A strict-correlation bound on the ground state of five electrons hopping on 11 sites of a triangular lattice

A finite lattice model has five spin-polarized electrons, at most one per site. Along two unit vectors at 60°, the sites are A (1,0), B (2,0), C (3,0), D (0,1), E (1,1), F (2,1), G (3,1), H (0,2), J (1,2), K (2,2), L (1,3):

   A B C
  D E F G
   H J K
      L

The Coulomb pair energy 60/r is rounded to w = 60, 35, 30, 23, 20 at squared distances r² = 1, 3, 4, 7, 9. With n_i counting the particles on site i, the Hamiltonian is Ĥ = T + W, where W is the total repulsion and T hops with amplitude −t = −15 along the bonds AB, AD, AE, BC, BE, BF, CF, CG, DE, DH, EF, EH, EJ, FG, FJ, FK, GK, HJ, JK, JL, KL. E₀ is its lowest eigenvalue.

Bounds are rounded outwards (lower ones down, upper ones up). Gaps come from the printed numbers.

The pair energies are
   B  C  D  E  F  G  H  J  K  L
A 60 30 60 60 35 23 35 30 23 20
B    60 35 60 60 35 30 35 30 23
C       23 35 60 60 23 30 35 23
D          60 30 20 60 35 23 23
E             60 30 60 60 35 30
F                60 35 60 60 35
G                   23 35 60 30
H                      60 30 35
J                         60 60
K                            60

Upper bounds. Without hopping, the best configuration (list of occupied sites) is ACGHL, with repulsion 30 + 23 + 35 + 20 + 60 + 23 + 23 + 23 + 30 + 35 = 302, so E₀ ≤ 302. A trial vector from diagonalizing 462 states gives E₀ ≤ 224.10, with ⟨n⟩ = A 0.70, B 0.39, C 0.54, D 0.37, E 0.14, F 0.15, G 0.75, H 0.69, J 0.17, K 0.26, L 0.83 (rounding makes them total 4.99). Gaps are relative to the 77.90 that hopping gains.

Lower bounds. For any potential u, Ĥ = (T + Σ u_i n_i) + (W − Σ u_i n_i). The first part describes free fermions, and is at least the sum of its lowest filled levels, which are rounded down here. The second is classical, and is at least its minimum over the 462 configurations.
1. Take u = 0. The filled levels sum to −63.15 − 35.58 − 27.14 − 5.60 − 2.36 = −133.83. The classical minimum is 302, at ACGHL. So E₀ ≥ 168.17 (gap 72%).
2. Take the mean field of the trial occupations, Σ_{j≠i} w_ij ⟨n_j⟩, rounded and shifted: u = (19, 59, 35, 42, 98, 98, 19, 23, 88, 69, 0). The filled levels sum to −11.77 − 3.38 + 2.80 + 17.23 + 35.99 = 40.87. The classical minimum is 396 − 332 = 64, at CDEJK. So E₀ ≥ 104.87 (gap 153%).
3. Maximize over u, which is Kohn–Sham theory with the strictly correlated functional, and round: u = (18, 31, 19, 18, 52, 48, 19, 20, 37, 31, 0). The filled levels sum to −31.13 − 13.07 − 7.30 + 11.24 + 21.93 = −18.33. The classical minimum is 314 − 88 = 226, at ABGHL (tied with 10 others). So E₀ ≥ 207.67 (gap 21%).

Before u is rounded, mixtures of the free ground states and of the classical minima share one density, A 0.60, B 0.45, C 0.40, D 0.52, E 0.19, F 0.20, G 0.66, H 0.59, J 0.30, K 0.29, L 0.80 (uncertified). The determinant of the filled levels is itself a trial state, with energy at most 230.0. The gap of 16.43 has two sources: the trial vector lies 4.01 above step 3's sum of levels and 12.42 above its classical minimum. Eight of the vector's likeliest configurations are
configuration | repulsion W | Σu | W − Σu above its minimum | probability
ACGHL | 302 | 76 | 0 | 0.143
ABGHL | 314 | 88 | 0 | 0.089
BDGHL | 314 | 88 | 0 | 0.053
ACHKL | 314 | 88 | 0 | 0.051
ACDGL | 312 | 74 | 12 | 0.038
CDGHL | 320 | 76 | 18 | 0.036
AFGHL | 331 | 105 | 0 | 0.031
ACEGL | 341 | 108 | 7 | 0.024

Changing the hopping, with u optimized anew and each gap relative to that hopping's gain:
t | E₀ ≥, with u = 0 | E₀ ≥, best u | E₀ ≤ | gap
1 | 293.0 | 301.043 | 301.449 | 74%
3 | 275.2 | 294.04 | 297.02 | 60%
10 | 212.7 | 247.68 | 259.74 | 29%
15 | 168.1 | 207.67 | 224.10 | 21%
30 | 34.3 | 79.30 | 102.20 | 11%
100 | −590.1 | −538.07 | −512.12 | 3.2%